Anticommutation bounds for the Γ model on a 14-site fragment of the square lattice

With Pauli matrices X, Y, Z on 14 sites, H is the sum of
−YᵢZⱼ − ZᵢYⱼ on i–j = 1–4, 2–5, 7–9, 8–12, 10–11, 13–14
−XᵢZⱼ − ZᵢXⱼ on i–j = 3–4, 5–6, 9–10, 11–12
−XᵢYⱼ − YᵢXⱼ on i–j = 1–2, 3–7, 4–5, 6–8, 10–13, 11–14
Bound its lowest eigenvalue E₀.

Bounds, including those on the stars' eigenvalues, are rounded outwards (lower ones down, upper ones up). Percentages come from the printed bounds.

The 32 terms alone give E₀ ≥ −32×1 = −32. If strings P anticommute in pairs, (Σ cP)² = Σ c². Split H into such groups, and add up their minima:
  −Y₁Z₄ − X₁Y₂ ≥ −√2
  −Z₁Y₄ − X₃Z₄ − X₄Y₅ ≥ −√3
  −Y₂Z₅ − Y₁X₂ ≥ −√2
  −Z₂Y₅ − Z₅X₆ − Y₄X₅ ≥ −√3
  −Y₇Z₉ − X₉Z₁₀ ≥ −√2
  −Z₇Y₉ − Y₃X₇ ≥ −√2
  −Y₈Z₁₂ − Z₁₁X₁₂ ≥ −√2
  −Z₈Y₁₂ − X₆Y₈ ≥ −√2
  −Y₁₀Z₁₁ − X₁₁Z₁₂ − Y₁₁X₁₄ ≥ −√3
  −Z₁₀Y₁₁ − Z₉X₁₀ − Y₁₀X₁₃ ≥ −√3
  −Y₁₃Z₁₄ − X₁₁Y₁₄ ≥ −√2
  −Z₁₃Y₁₄ − X₁₀Y₁₃ ≥ −√2
  −Z₃X₄ − X₃Y₇ ≥ −√2
  −X₅Z₆ − Y₆X₈ ≥ −√2
So E₀ ≥ −10×√2 − 4×√3 ≥ −21.071.

Or split H into stars, each with half of each of one site's bonds. Their lowest eigenvalues are at least −1.367 for {1,2,3,6,7,8,9,12,13,14} and −1.708 for {4,5,10,11}, so E₀ ≥ −20.502.

From above, take a stabilizer state with Y₁Z₄ = Z₁Y₄ = Y₂Z₅ = Z₂Y₅ = Y₁₃Z₁₄ = Z₁₃Y₁₄ = X₉Z₁₀ = Z₉X₁₀ = X₁₁Z₁₂ = Z₁₁X₁₂ = X₃Y₇ = Y₃X₇ = X₆Y₈ = Y₆X₈ = +1. The other 18 terms average 0, as each anticommutes with one of these (Y₇Z₉ with X₉Z₁₀, Z₇Y₉ with X₉Z₁₀, Y₈Z₁₂ with Z₁₁X₁₂, Z₈Y₁₂ with X₁₁Z₁₂, Y₁₀Z₁₁ with X₉Z₁₀, Z₁₀Y₁₁ with Z₉X₁₀, X₃Z₄ with Z₁Y₄, Z₃X₄ with Y₁Z₄, …). So E₀ ≤ −14×1 = −14.

A Lanczos vector on 16,384 states certifies E₀ ≤ −17.86345. Relative to that upper bound, the groups are 18% off, the stars 15% and the stabilizer state 22%. A moment bound minimizes ⟨H⟩ requiring only ⟨O†O⟩ ≥ 0, for O in the span of 1 and:
  the 42 single Paulis (420 moments after symmetry): no gain over −32
  the 32 terms, knowing only which anticommute (Lovász): E₀ ≥ −20.835, 17% off
  the terms, with their true products (239 moments): E₀ ≥ −20.835, 17% off
  + all strings on a site or bond (4353 moments, 20 s): E₀ ≥ −18.624, 4.3% off

Uncertified means of each type of term:
term | Lovász | last relaxation | a ground state
YZ | 0.632 | 0.652 | 0.620
ZY | 0.632 | 0.497 | 0.494
XZ | 0.707 | 0.605 | 0.560
ZX | 0.707 | 0.605 | 0.560
XY | 0.632 | 0.652 | 0.620
YX | 0.632 | 0.497 | 0.494